Raising a lower bound with many small moment matrices: 7 electrons in 5 orbitals of the radical cation of sulfuric acid with its S–O4 bond stretched to 1.85 Å

H₂O₄S⁺, the radical cation of sulfuric acid (SMILES OS(=O)(=O)O, with its heavy atoms numbered from the left), with its S–O4 bond stretched from 1.45 to 1.85 Å. We keep 7 electrons in 5 localized ROHF/6-31G* orbitals of the doublet, and freeze the other 42. Filled in the mean field: 1 = σ(S–O4), 2 = p(O3), 3 = p(O4). Half filled: 4 = p′(O4). Empty: 5 = σ*(S–O4).

Let a_p and b_p remove an up and a down electron from orbital p, and E_pq = a_p†a_q + b_p†b_q. Then H = Σ h_pq E_pq + ½ Σ (pq|rs) (E_pq E_rs − δ_qr E_ps) is defined by these rounded integrals, with h_pq = h_qp and (pq|rs) = (qp|rs) = (rs|pq). Any others are set to zero. That can drop small repulsion integrals, apart from their mean field, which we add to h. With that and the rounding, this H is only a model of the active space. Energies are in millihartree.
h11 = −3938, h22 = −2716, h33 = −3836, h44 = −3877, h55 = −3076, h12 = 21, h13 = −5, h14 = 48, h15 = 464, h23 = −2, h24 = 124, h25 = −130, h45 = 5
(11|11) = 660, (11|22) = 284, (11|33) = 555, (11|44) = 559, (11|55) = 536, (22|22) = 674, (22|33) = 229, (22|44) = 240, (22|55) = 306, (33|33) = 777, (33|44) = 715, (33|55) = 491, (44|44) = 811, (44|55) = 497, (55|55) = 486
(12|12) = 8, (13|13) = 31, (14|14) = 29, (15|15) = 153, (24|24) = 10, (25|25) = 28, (34|34) = 39, (35|35) = 21, (45|45) = 22
(11|12) = −15, (11|14) = −5, (11|15) = −43, (11|24) = −27, (11|25) = 44, (11|45) = 4, (22|12) = 19, (22|13) = 2, (22|14) = −12, (22|15) = 38, (22|24) = 47, (22|25) = −74, (22|45) = −15, (33|12) = −33, (33|14) = −5, (33|15) = −174, (33|23) = −2, (33|24) = −39, (33|25) = 48, (33|45) = 4, (44|12) = −33, (44|14) = −6, (44|15) = −182, (44|23) = −2, (44|24) = −45, (44|25) = 47, (44|45) = 4, (55|12) = −11, (55|14) = −3, (55|15) = −40, (55|24) = −16, (55|25) = 29, (55|45) = 2
(12|14) = −5, (12|15) = 25, (12|24) = 4, (12|25) = −2, (12|45) = 2, (13|23) = −3, (13|35) = −20, (14|15) = 2, (14|24) = −4, (14|25) = 2, (14|45) = −22, (15|24) = 16, (15|25) = −16, (23|34) = −3, (23|35) = 4, (24|25) = −14, (25|45) = 2

E₀ is the lowest energy of this finite-basis H for 7 electrons with total spin 1/2. ⟨H⟩ is linear in the moments γ_pq = ⟨E_pq⟩ and Γ(pq|rs) = ⟨E_pq E_rs⟩ − δ_qr γ_ps, the spin-free one- and two-electron reduced density matrices (RDMs). As H is real, we can take the state to be real, with γ_pq = γ_qp and Γ(pq|rs) = Γ(rs|pq) = Γ(qp|sr). Minimizing ⟨H⟩ over all values of the moments that meet a chosen set of necessary conditions is a semidefinite program, and gives a lower bound (the variational 2-RDM method, or bootstrap).

Our operators are the excitations E_pq, the triplet excitations M_pq = √6 b_p†a_q, the singlet pairs S_pq = b_q a_p + b_p a_q, the triplet pairs T_pq = √6 a_q a_p, the hole pairs S† and T†, and c_p = √2 a_p and c†. The square roots only clear fractions. Averaging a state over all directions of its spin leaves γ and Γ unchanged, so we always do so, for trial states too. Then γ and Γ determine the averages of our operators' products. Normal ordering gives
⟨E_pq†E_rs⟩ = δ_pr γ_qs + Γ(qp|rs)
⟨M_pq†M_rs⟩ = 3δ_pr γ_qs − Γ(qp|rs) − 2Γ(qs|rp)

The N-representability conditions that we impose are:
- Sum rules, two for the number of electrons and one for the total spin: Σ γ_pp = 7, Σ_r Γ(pq|rr) = 6γ_pq and Σ Γ(pq|qp) = −12.
- Box bounds: 0 ≤ γ_pp ≤ 2, 0 ≤ Γ(pp|qq) ≤ 4, and any other γ is within ±1 and Γ within ±2.
- ⟨A†A⟩ ≥ 0 for each single operator A above.
- The square O†O has ⟨O†O⟩ ≥ 0 for every real combination O of the operators in a chosen basis, so that their moment matrix ⟨A†B⟩ is positive semidefinite. It has a block for each type of operator, and the constant 1 counts as type E. Complete blocks give the P (S, T), Q (S†, T†) and G (E, M) conditions.

This H is small enough to diagonalize, so we do that first. To make a trial state, we take the main kets of the exact lowest state, and optimize and round their amplitudes. This trial state, which we don't normalize, gives an upper bound. In its kets, pq creates the singlet pair a_p†b_q† + a_q†b_p†, pp creates a_p†b_p†, and a lone p creates a_p†.
ψ = 200|11 22 33 4⟩ − 25|22 33 55 4⟩ − 10|22 33 45 1⟩ − 6|12 33 55 4⟩ − 5|11 33 55 4⟩ − 4|11 22 55 4⟩ + 4|11 33 44 2⟩ − 4|15 22 33 4⟩ + 3|15 33 44 2⟩ − 2|11 33 44 5⟩
Its energy is U ≈ −15625.184, and its correlation energy, counted from its first ket, is 23. The orbitals hold 1.96, 2.00, 2.00, 1.00 and 0.04 electrons. By the gap we mean U minus the lower bound, and by a gain or loss a rise or fall of the lower bound. We also solve with complete blocks beforehand, and use that bound and E₀ to judge our progress and decide when to stop.

We start with these operators in the basis:
Complete blocks: S, S†, T, T†
The bound is then −15639.19.

Small matrices are cheaper than large ones, so instead of enlarging that basis we now choose small sets of operators of one type, and require each set's own moment matrix to be positive semidefinite. Sets may overlap. A step can start a new set, extend one, or merge two, and its cost is the number of new entries below the diagonal. At each step we look for moves that would rule out the current minimizer, and shortlist them by cheap estimates that use ψ. We try each candidate by solving again, and keep the one that gains most for its cost. Those that we show or work through are picked afterwards: the best of each sort of move, and a random sample of the others. Choices are made before rounding, and ties or very near ties are broken arbitrarily. Gains, losses and computed bounds follow from the rounded gaps, so a very small gain or loss shows as zero. Moments, matrix entries, weights and other diagnostics are each rounded from unrounded values, so they can disagree in the last digits, or show as zero when small. Numbers are computed in floating point unless they are called proved. Proved bounds are rounded outwards, and the windows between them come from the printed numbers, as do percentages. By the minimizer we mean the optimal moments, taken near their analytic centre if they aren't unique.

Steps 1 to 3, showing only what we keep:
step | gap | choice | cost | gain
1 | 14.01 | start {E15, E42, E51} | 3 | 5.23
2 | 8.78 | start {E41, E45} | 1 | 0.32
3 | 8.46 | start {E32, E35} | 1 | 0.27

The dual solution is a certificate: it writes ⟨H⟩ as the bound plus nonnegative terms, such as weighted squares. A term's slack is its value in ψ, so the slacks add up to the gap and show where the bound, or ψ, falls short. In a tight certificate, an operator's square can therefore have a large weight only if the operator nearly annihilates ψ. A certificate's split into squares isn't unique, so squares that we quote in different places can come from different splits.

Step 4. The gap is 8.19. We try 20 candidates, and show 5.
Terms with most slack, taking at most one from each block: the square of S14† + 0.22 S25† − 0.2 S45† + 0.11 S44† + … with weight 69 has 2.0; the square of T14† − 0.61 T15† − 0.6 T25† + 0.32 T12† + … with weight 31 has 1.6; the square of E15 + 0.15 E51 + 0.08 E42 with weight 204 has 1.0.
The minimizer has Γ(55|55) = 0.063 (0.036 in ψ) and Γ(15|55) = −0.013 (−0.001 in ψ; coefficient −80 in ⟨H⟩, counting every term with this moment). For A = M55, B = M15 and C = M25,
⟨A†A⟩ = 3γ55 − 3Γ(55|55) = 0
⟨A†B⟩ = −3Γ(15|55) = 0.040, ⟨B†B⟩ = 3γ55 − 2Γ(11|55) − Γ(15|51) = 0.13
⟨A†C⟩ = −3Γ(25|55) = 0.021, ⟨B†C⟩ = −2Γ(12|55) − Γ(15|52) = −0.05, ⟨C†C⟩ = 3γ55 − 2Γ(22|55) − Γ(25|52) = 0.07
So O = A − 0.4B − 0.4C has ⟨O†O⟩ = −0.033, against 0.020 in ψ.
candidate | a violated O | ⟨O†O⟩ | in ψ | cost | gain
add E11 to {E15, E42, E51} | E15 + 0.15 E51 + 0.07 E42 − 0.02 E11 | −0.0016 | 0.0057 | 3 | 0.13
add E52 to {E15, E42, E51} | E15 + 0.15 E51 + 0.1 E42 − 0.05 E52 | −0.0043 | 0.0073 | 3 | 0.69
start {M15, M25, M55} | M55 − 0.4 M15 − 0.4 M25 | −0.033 | 0.020 | 3 | 0.29
start {M15, M55} | M55 − 0.3 M15 | −0.012 | 0.020 | 1 | 0.14
start {M51, M55} | M55 − 0.03 M51 | −0.0037 | 0.016 | 1 | 0.06
We add E52 to {E15, E42, E51}.

Step 5. The gap is 7.50. We try 19 candidates, and show 7.
Slack in each block or other part of the certificate, leaving out any that rounds to zero: single operators 0.2, E 1.3, S 0.7, S† 2.7, T† 2.6.
The minimizer has Γ(55|55) = 0.060 (0.036 in ψ) and Γ(15|55) = −0.015 (−0.001 in ψ; coefficient −80 in ⟨H⟩). For A = M55, B = M15 and C = M24,
⟨A†A⟩ = 3γ55 − 3Γ(55|55) = 0
⟨A†B⟩ = −3Γ(15|55) = 0.046, ⟨B†B⟩ = 3γ55 − 2Γ(11|55) − Γ(15|51) = 0.12
⟨A†C⟩ = −Γ(24|55) − 2Γ(25|54) = 0.013, ⟨B†C⟩ = −2Γ(12|45) − Γ(15|42) = −0.02, ⟨C†C⟩ = 3γ44 − 2Γ(22|44) − Γ(24|42) = 0.07
So O = A − 0.4B − 0.2C has ⟨O†O⟩ = −0.023, against 0.027 in ψ.
candidate | a violated O | ⟨O†O⟩ | in ψ | cost | gain
add E11 to {E15, E42, E51, E52} | E15 + 0.15 E51 + 0.07 E42 − 0.03 E52 − 0.02 E11 | −0.0011 | 0.0039 | 4 | 0.10
add E24 to {E15, E42, E51, E52} | E15 + 0.6 E24 + 0.17 E51 + 0.1 E42 | −0.012 | 0.010 | 4 | 0.65
add E32 to {E15, E42, E51, E52} | E15 − 0.9 E32 + 0.15 E51 | −0.015 | 0.0046 | 4 | 0.11
start {E35, E53} | E35 + 0.05 E53 | −0.0030 | 0.0018 | 1 | 0.04
start {M11, M55} | M55 + 0.7 M11 | −0.013 | 0.025 | 1 | 0.06
start {M15, M24, M55} | M55 − 0.4 M15 − 0.2 M24 | −0.023 | 0.027 | 3 | 0.18
start {M15, M55} | M55 − 0.3 M15 | −0.017 | 0.020 | 1 | 0.15
We add E24 to {E15, E42, E51, E52}.

Step 6. The gap is 6.85. We try 18 candidates, and show 5.
candidate | a violated O | ⟨O†O⟩ | in ψ | cost | gain
add E42 to {E41, E45} | E45 − 0.2 E41 + 0.08 E42 | −0.0048 | 0.035 | 2 | 0.08
add E53 to {E32, E35} | E35 + 0.04 E53 | −0.0028 | 0.00079 | 2 | 0.11
add E23 to {E15, E24, E42, E51, E52} | E15 − 0.7 E23 + 0.15 E51 + 0.06 E42 | −0.0048 | 0.0061 | 5 | 0.13
add E32 to {E15, E24, E42, E51, E52} | E15 − 0.8 E32 + 0.14 E51 | −0.014 | 0.0037 | 5 | 0.12
start {M15, M55} | M55 − 0.4 M15 | −0.021 | 0.026 | 1 | 0.17
We start {M15, M55}.

Step 7. The gap is 6.68. We try 18 candidates, and show 6.
The minimizer has Γ(35|53) = −0.0557 (−0.040 in ψ; coefficient 21 in ⟨H⟩), γ33 = 1.98, γ55 = 0.0565 and Γ(35|35) = −0.083. For O = E35 + 0.04 E53,
⟨O†O⟩ = [γ55 + Γ(35|53)] + 0.0016[γ33 + Γ(35|53)] + 0.08Γ(35|35) = 0.0008 + 0.0031 − 0.0066 = −0.0027, against 0.00079 in ψ.
candidate | a violated O | ⟨O†O⟩ | in ψ | cost | gain
merge {E32, E35} and {E15, E24, E42, E51, E52} | E15 − 0.8 E32 + 0.1 E24 + 0.1 E51 − 0.04 E52 + 0.02 E42 | −0.018 | 0.0023 | 10 | 0.18
add E53 to {E32, E35} | E35 + 0.04 E53 | −0.0027 | 0.00079 | 2 | 0.13
add M25 to {M15, M55} | M55 − 0.3 M15 − 0.3 M25 | −0.0074 | 0.017 | 2 | 0.07
start {E21, E25} | E25 − 0.8 E21 | −0.016 | 0.0064 | 1 | 0.03
start {E21, E35} | E35 + 0.5 E21 | −0.0044 | 0.0022 | 1 | 0.05
start {M15, M44, M51} | M15 − 0.14 M51 + 0.1 M44 | −0.022 | 0.016 | 3 | 0.30
We start {M15, M44, M51}.

Step 8. The gap is 6.38. We try 22 candidates, and show 9.
candidate | a violated O | ⟨O†O⟩ | in ψ | cost | gain
merge {M15, M55} and {M15, M44, M51} | M15 − 0.9 M55 − 0.12 M51 + 0.1 M44 | −0.012 | 0.026 | 2 | 0.10
add E21 to {E32, E35} | E35 + 0.6 E21 | −0.0090 | 0.0028 | 2 | 0.12
add M34 to {M15, M55} | M55 + 0.5 M34 | −0.029 | 0.013 | 2 | 0.01
add M52 to {M15, M44, M51} | M15 − 0.13 M51 + 0.1 M44 + 0.04 M52 | −0.0074 | 0.010 | 3 | 0.32
start {E21, E25} | E25 − 0.9 E21 | −0.033 | 0.0073 | 1 | 0.20
start {E21, E25, E31} | E25 − 0.6 E21 + 0.5 E31 | −0.037 | 0.0051 | 3 | 0.28
start {E21, E25, E35} | E21 − E25 + 0.7 E35 | −0.062 | 0.0086 | 3 | 0.40
start {M24, M34, M55} | M55 + 0.7 M34 + 0.4 M24 | −0.056 | 0.013 | 3 | 0.01
start {M34, M55} | M55 + 0.5 M34 | −0.029 | 0.013 | 1 | 0.01
We start {E21, E25}.

Step 9. The gap is 6.18. We try 19 candidates, and show 7.
candidate | a violated O | ⟨O†O⟩ | in ψ | cost | gain
merge {M15, M55} and {M15, M44, M51} | M15 − 0.9 M55 + 0.1 M44 − 0.1 M51 | −0.016 | 0.028 | 2 | 0.15
add E21 to {E32, E35} | E35 + 0.6 E21 | −0.010 | 0.0028 | 2 | 0.20
add E32 to {E15, E24, E42, E51, E52} | E15 − 0.7 E32 + 0.1 E51 | −0.022 | 0.0044 | 5 | 0.24
add E35 to {E21, E25} | E35 + 0.6 E21 | −0.010 | 0.0028 | 2 | 0.20
add M23 to {M15, M44, M51} | M15 − 0.2 M23 − 0.13 M51 + 0.1 M44 | −0.0028 | 0.015 | 3 | 0.07
start {E31, E35} | E35 − 0.6 E31 | −0.016 | 0.0011 | 1 | 0.11
start {M24, M34, M55} | M55 + 0.6 M24 + 0.5 M34 | −0.041 | 0.013 | 3 | 0.01
We start {E31, E35}.

Step 10. The gap is 6.07. We try 20 candidates, and show 7.
Terms with most slack: the square of S14† − 0.19 S45† + 0.11 S44† − 0.11 S24† + … with weight 57 has 1.5; the square of T15† + 0.25 T25† − 0.17 T12† − 0.15 T14† + … with weight 110 has 0.9; the square of E45 − 0.14 E41 with weight 35 has 0.7.
candidate | a violated O | ⟨O†O⟩ | in ψ | cost | gain
merge {E21, E25} and {E31, E35} | E25 − E35 − 0.7 E21 + 0.7 E31 | −0.033 | 0.0068 | 4 | 0.13
merge {M15, M55} and {M15, M44, M51} | M15 − 0.9 M55 + 0.1 M44 − 0.1 M51 | −0.024 | 0.028 | 2 | 0.32
add E31 to {E32, E35} | E35 − 0.5 E31 + 0.5 E32 | −0.0069 | 0.0012 | 2 | 0.09
add E32 to {E15, E24, E42, E51, E52} | E15 − 0.9 E32 + 0.1 E51 | −0.027 | 0.0046 | 5 | 0.16
add E32 to {E31, E35} | E35 − 0.5 E31 + 0.5 E32 | −0.0069 | 0.0012 | 2 | 0.09
add M55 to {M15, M44, M51} | M15 − 0.9 M55 + 0.1 M44 − 0.1 M51 | −0.024 | 0.028 | 3 | 0.32
start {M24, M34, M55} | M55 + 0.5 M24 + 0.4 M34 | −0.018 | 0.013 | 3 | 0.00
We merge {M15, M55} and {M15, M44, M51}.

Step 11. The gap is 5.75. We try 20 candidates, and show 6.
The minimizer has Γ(55|55) = 0.052 (0.036 in ψ) and Γ(23|44) = 0.04 (0.00 in ψ; coefficient −4 in ⟨H⟩). For A = M55, B = M34 and C = M24,
⟨A†A⟩ = 3γ55 − 3Γ(55|55) = 0.011
⟨A†B⟩ = −Γ(34|55) − 2Γ(35|54) = −0.017, ⟨B†B⟩ = 3γ44 − 2Γ(33|44) − Γ(34|43) = 0.05
⟨A†C⟩ = −Γ(24|55) − 2Γ(25|54) = −0.045, ⟨B†C⟩ = −2Γ(23|44) − Γ(24|43) = −0.053, ⟨C†C⟩ = 3γ44 − 2Γ(22|44) − Γ(24|42) = 0.12
So O = A + 0.6B + 0.5C has ⟨O†O⟩ = −0.038, against 0.013 in ψ.
candidate | a violated O | ⟨O†O⟩ | in ψ | cost | gain
merge {E32, E35} and {E31, E35} | E35 − 0.5 E31 + 0.5 E32 | −0.0053 | 0.0012 | 1 | 0.08
add E23 to {E15, E24, E42, E51, E52} | E15 − 0.3 E23 + 0.14 E51 + 0.07 E42 − 0.04 E52 | −0.0043 | 0.0029 | 5 | 0.14
add E51 to {E21, E25} | E25 − 0.8 E21 − 0.06 E51 | −0.0057 | 0.0063 | 2 | 0.09
add E21 to {E31, E35} | E35 + 0.4 E21 | −0.0012 | 0.0017 | 2 | 0.04
add M52 to {M15, M44, M51, M55} | M15 − 0.13 M51 + 0.1 M44 + 0.04 M52 | −0.0067 | 0.010 | 4 | 0.43
start {M24, M34, M55} | M55 + 0.6 M34 + 0.5 M24 | −0.038 | 0.013 | 3 | 0.01
We add M52 to {M15, M44, M51, M55}.

Step 12. The gap is 5.32. We try 20 candidates, and show 6.
The minimizer has Γ(12|25) = 0.003 (−0.009 in ψ; coefficient −4 in ⟨H⟩) and γ15 = 0.019 (0.009 in ψ; coefficient 928 in ⟨H⟩). For A = E21, B = E25 and C = E55,
⟨A†A⟩ = γ11 + Γ(12|21) = 0.0254
⟨A†B⟩ = γ15 + Γ(12|25) = 0.0221, ⟨B†B⟩ = γ55 + Γ(25|52) = 0.0193
⟨A†C⟩ = Γ(12|55) = 0.021, ⟨B†C⟩ = Γ(25|55) = −0.002, ⟨C†C⟩ = γ55 + Γ(55|55) = 0.11
So O = A − B − 0.2C has ⟨O†O⟩ = −0.0043, against 0.0043 in ψ.
candidate | a violated O | ⟨O†O⟩ | in ψ | cost | gain
merge {E32, E35} and {E31, E35} | E35 − 0.4 E31 + 0.4 E32 | −0.0038 | 0.0010 | 1 | 0.07
add E32 to {E15, E24, E42, E51, E52} | E15 − 0.9 E32 + 0.1 E51 | −0.032 | 0.0046 | 5 | 0.15
add E45 to {E21, E25} | E25 − 0.8 E45 − 0.6 E21 | −0.019 | 0.018 | 2 | 0.06
add E55 to {E21, E25} | E21 − E25 − 0.2 E55 | −0.0043 | 0.0043 | 2 | 0.06
add E53 to {E31, E35} | E35 − 0.4 E31 + 0.05 E53 | −0.0041 | 0.0019 | 2 | 0.13
start {M24, M34, M55} | M55 + 0.7 M34 + 0.6 M24 | −0.022 | 0.013 | 3 | 0.00
We merge {E32, E35} and {E31, E35}.

Step 13. The gap is 5.25. We try 20 candidates, and show 5.
The minimizer has Γ(12|25) = 0.004 (−0.009 in ψ; coefficient −4 in ⟨H⟩) and γ15 = 0.018 (0.009 in ψ; coefficient 928 in ⟨H⟩). For A = E25, B = E21 and C = E51,
⟨A†A⟩ = γ55 + Γ(25|52) = 0.0194
⟨A†B⟩ = γ15 + Γ(12|25) = 0.0221, ⟨B†B⟩ = γ11 + Γ(12|21) = 0.0253
⟨A†C⟩ = Γ(15|25) = 0.063, ⟨B†C⟩ = Γ(12|51) = −0.014, ⟨C†C⟩ = γ11 + Γ(15|51) = 1.94
So O = A − 0.8B − 0.04C has ⟨O†O⟩ = −0.0026, against 0.0048 in ψ.
candidate | a violated O | ⟨O†O⟩ | in ψ | cost | gain
merge {E41, E45} and {E21, E25} | E45 − 0.8 E25 + 0.5 E21 − 0.1 E41 | −0.030 | 0.018 | 4 | 0.08
add E35 to {E41, E45} | E45 − 0.9 E35 − 0.1 E41 | −0.012 | 0.017 | 2 | 0.00
add E44 to {E15, E24, E42, E51, E52} | E15 + 0.14 E51 + 0.07 E42 − 0.06 E44 − 0.03 E52 | −0.0029 | 0.0049 | 5 | 0.27
add E51 to {E21, E25} | E25 − 0.8 E21 − 0.04 E51 | −0.0026 | 0.0048 | 2 | 0.05
start {E35, E53} | E35 + 0.05 E53 | −0.0029 | 0.0018 | 1 | 0.04
We add E44 to {E15, E24, E42, E51, E52}.

Step 14. The gap is 4.98. We try 19 candidates, and show 6.
The minimizer has Γ(12|25) = 0.022 (−0.009 in ψ; coefficient −4 in ⟨H⟩) and Γ(25|54) = 0.018 (0.001 in ψ; coefficient 4 in ⟨H⟩). For A = E25, B = E45 and C = E21,
⟨A†A⟩ = γ55 + Γ(25|52) = 0.017
⟨A†B⟩ = Γ(25|54) = 0.018, ⟨B†B⟩ = γ55 + Γ(45|54) = 0.013
⟨A†C⟩ = γ15 + Γ(12|25) = 0.019, ⟨B†C⟩ = Γ(12|45) = 0.004, ⟨C†C⟩ = γ11 + Γ(12|21) = 0.021
So O = A − 0.8B − 0.5C has ⟨O†O⟩ = −0.014, against 0.017 in ψ.
candidate | a violated O | ⟨O†O⟩ | in ψ | cost | gain
merge {E41, E45} and {E21, E25} | E45 − 0.8 E25 + 0.5 E21 − 0.1 E41 | −0.027 | 0.018 | 4 | 0.07
add E25 to {E41, E45} | E45 − 0.6 E25 − 0.1 E41 | −0.015 | 0.018 | 2 | 0.04
add E15 to {E21, E25} | E25 − 0.9 E21 + 0.3 E15 | −0.0033 | 0.0048 | 2 | 0.04
add E45 to {E21, E25} | E25 − 0.8 E45 − 0.5 E21 | −0.014 | 0.017 | 2 | 0.04
add E22 to {E15, E24, E42, E44, E51, E52} | E15 − 0.5 E44 + 0.3 E22 + 0.15 E51 | −0.030 | 0.016 | 6 | 1.03
start {E35, E53} | E35 + 0.04 E53 | −0.0031 | 0.00079 | 1 | 0.05
We add E22 to {E15, E24, E42, E44, E51, E52}.

Step 15. The gap is 3.95. We try 18 candidates, and show 6.
Slack by part: E 0.86, M 0.48, S 0.21, S† 1.47, T† 0.93.
The minimizer has Γ(22|34) = 0.10 (0.00 in ψ; coefficient 0 in ⟨H⟩) and Γ(55|55) = 0.046 (0.036 in ψ). For A = M55, B = M24 and C = M23,
⟨A†A⟩ = 3γ55 − 3Γ(55|55) = 0.003
⟨A†B⟩ = −Γ(24|55) − 2Γ(25|54) = −0.030, ⟨B†B⟩ = 3γ44 − 2Γ(22|44) − Γ(24|42) = 0.045
⟨A†C⟩ = −Γ(23|55) − 2Γ(25|53) = −0.014, ⟨B†C⟩ = 3γ34 − 2Γ(22|34) − Γ(23|42) = 0.00, ⟨C†C⟩ = 3γ33 − 2Γ(22|33) − Γ(23|32) = 0.05
So O = A + 0.5B + 0.2C has ⟨O†O⟩ = −0.019, against 0.013 in ψ.
candidate | a violated O | ⟨O†O⟩ | in ψ | cost | gain
merge {E41, E45} and {E21, E25} | E45 + 0.7 E21 − 0.7 E25 − 0.2 E41 | −0.020 | 0.029 | 4 | 0.19
add E21 to {E41, E45} | E45 + 0.6 E21 − 0.2 E41 | −0.0056 | 0.025 | 2 | 0.09
add the constant to {E15, E22, E24, E42, E44, E51, E52} | E15 + 0.4 E22 + 0.13 E51 + 0.06 E42 − 0.8 | −0.0039 | 0.0042 | 7 | 0.24
start {E35, E53} | E35 + 0.05 E53 | −0.0045 | 0.0018 | 1 | 0.07
start {M23, M24, M55} | M55 + 0.5 M24 + 0.2 M23 | −0.019 | 0.013 | 3 | 0.02
start {M24, M55} | M55 + 0.5 M24 | −0.015 | 0.012 | 1 | 0.01
We start {E35, E53}.

Step 16. The gap is 3.88. We try 20 candidates, and show 7.
Terms with most slack: the square of S14† − 0.47 S24† + 0.26 S25† − 0.18 S45† + … with weight 30 has 0.9; the square of T15† + 0.31 T25† − 0.16 T12† + … with weight 98 has 0.7; the square of E15 + 0.13 E51 + 0.1 E24 − 0.09 E44 + … with weight 188 has 0.5.
candidate | a violated O | ⟨O†O⟩ | in ψ | cost | gain
merge {E41, E45} and {E21, E25} | E45 + 0.7 E21 − 0.6 E25 − 0.2 E41 | −0.015 | 0.028 | 4 | 0.21
add E21 to {E41, E45} | E45 + 0.6 E21 − 0.2 E41 | −0.0064 | 0.025 | 2 | 0.11
add E11 to {E15, E22, E24, E42, E44, E51, E52} | E15 − 0.14 E11 + 0.13 E22 + 0.13 E51 + 0.07 E42 − 0.03 E52 | −0.00081 | 0.0032 | 7 | 0.05
add E14 to {E15, E22, E24, E42, E44, E51, E52} | E15 + 0.3 E14 + 0.3 E24 + 0.14 E51 + 0.08 E42 − 0.04 E52 | −0.0011 | 0.0042 | 7 | 0.07
start {M24, M25, M55} | M55 + 0.5 M24 + 0.3 M25 | −0.010 | 0.013 | 3 | 0.01
start {M24, M45, M55} | M55 + 0.5 M24 + 0.2 M45 | −0.011 | 0.015 | 3 | 0.01
start {M24, M55} | M55 + 0.5 M24 | −0.0076 | 0.012 | 1 | 0.01
We add E21 to {E41, E45}.

Steps 17 to 23, showing only what we keep:
step | gap | choice | cost | gain
17 | 3.77 | merge {E21, E25} and {E21, E41, E45} | 2 | 0.10
18 | 3.67 | add E33 to {E15, E22, E24, E42, E44, E51, E52} | 7 | 0.14
19 | 3.53 | add E55 to {E21, E25, E41, E45} | 4 | 0.08
20 | 3.45 | start {M21, M22, M25} | 3 | 0.07
21 | 3.38 | add M15 to {M21, M22, M25} | 3 | 0.05
22 | 3.33 | merge {M15, M44, M51, M52, M55} and {M15, M21, M22, M25} | 12 | 0.13
23 | 3.20 | merge {E31, E32, E35} and {E35, E53} | 2 | 0.03

We stop here to keep the program small. We end with 4 sets and 72 entries, for which the bound is −15628.35 and the gap is 3.17:
set | loss if removed
E15, E22, E24, E33, E42, E44, E51, E52 | 8.67
E21, E25, E41, E45, E55 | 0.23
E31, E32, E35, E53 | 0.10
M15, M21, M22, M25, M44, M51, M52, M55 | 1.58
Merging all the sets of each type would take 164 entries and leave a gap of 3.05.

Completing every block, which gives all of P, Q and G, would leave a gap of 2.522. Adding the T1 and T2 conditions as well, ⟨O†O + OO†⟩ ≥ 0 for every cubic O, would leave 0.339.

The sum-of-squares certificate for the conditions that we chose, rounded to rational numbers and verified in exact arithmetic, proves E₀ ≥ −15628.36. These are some of its main squares:
weight | operator | slack
188 | S22† − 0.16 S25† + 0.13 S24† − 0.03 S45† + … | 0.07
177 | S15† + 0.24 S11† + 0.11 S25† + 0.08 S12† + … | 0.13
173 | E15 + 0.27 E24 + 0.26 E22 − 0.22 E44 + … | 0.29
114 | M15 − 0.21 M55 − 0.14 M21 − 0.12 M51 + … | 0.42
67 | S33† + 0.14 S11† + 0.07 S55† + … | 0.21
12 | S55 + 0.53 S15 + 0.34 S44 − 0.24 S25 + … | 0.09
Since S22† puts an electron into the nearly full p(O3), it nearly annihilates ψ, and its square averages to only 0.0028 there.
Since S15† puts an electron into the nearly full σ(S–O4), it nearly annihilates ψ, and its square averages to only 0.0010 there.
To see why M15 and M51 go together, note that M15|22 33 55 4⟩ = −M51|11 22 33 4⟩. These kets have amplitudes −25 and 200 in ψ, so they cancel in M15 − 0.12 M51. Its square averages to 0.013 in ψ, against 0.10 for M15 alone.

With the trial state, we have proved −15628.36 ≤ E₀ ≤ −15625.18, a window of 3.18, or 14% of ψ's correlation energy. Our earlier diagonalization gave E₀ ≈ −15625.43, so the lower bound is off by 2.93 and the upper by 0.25.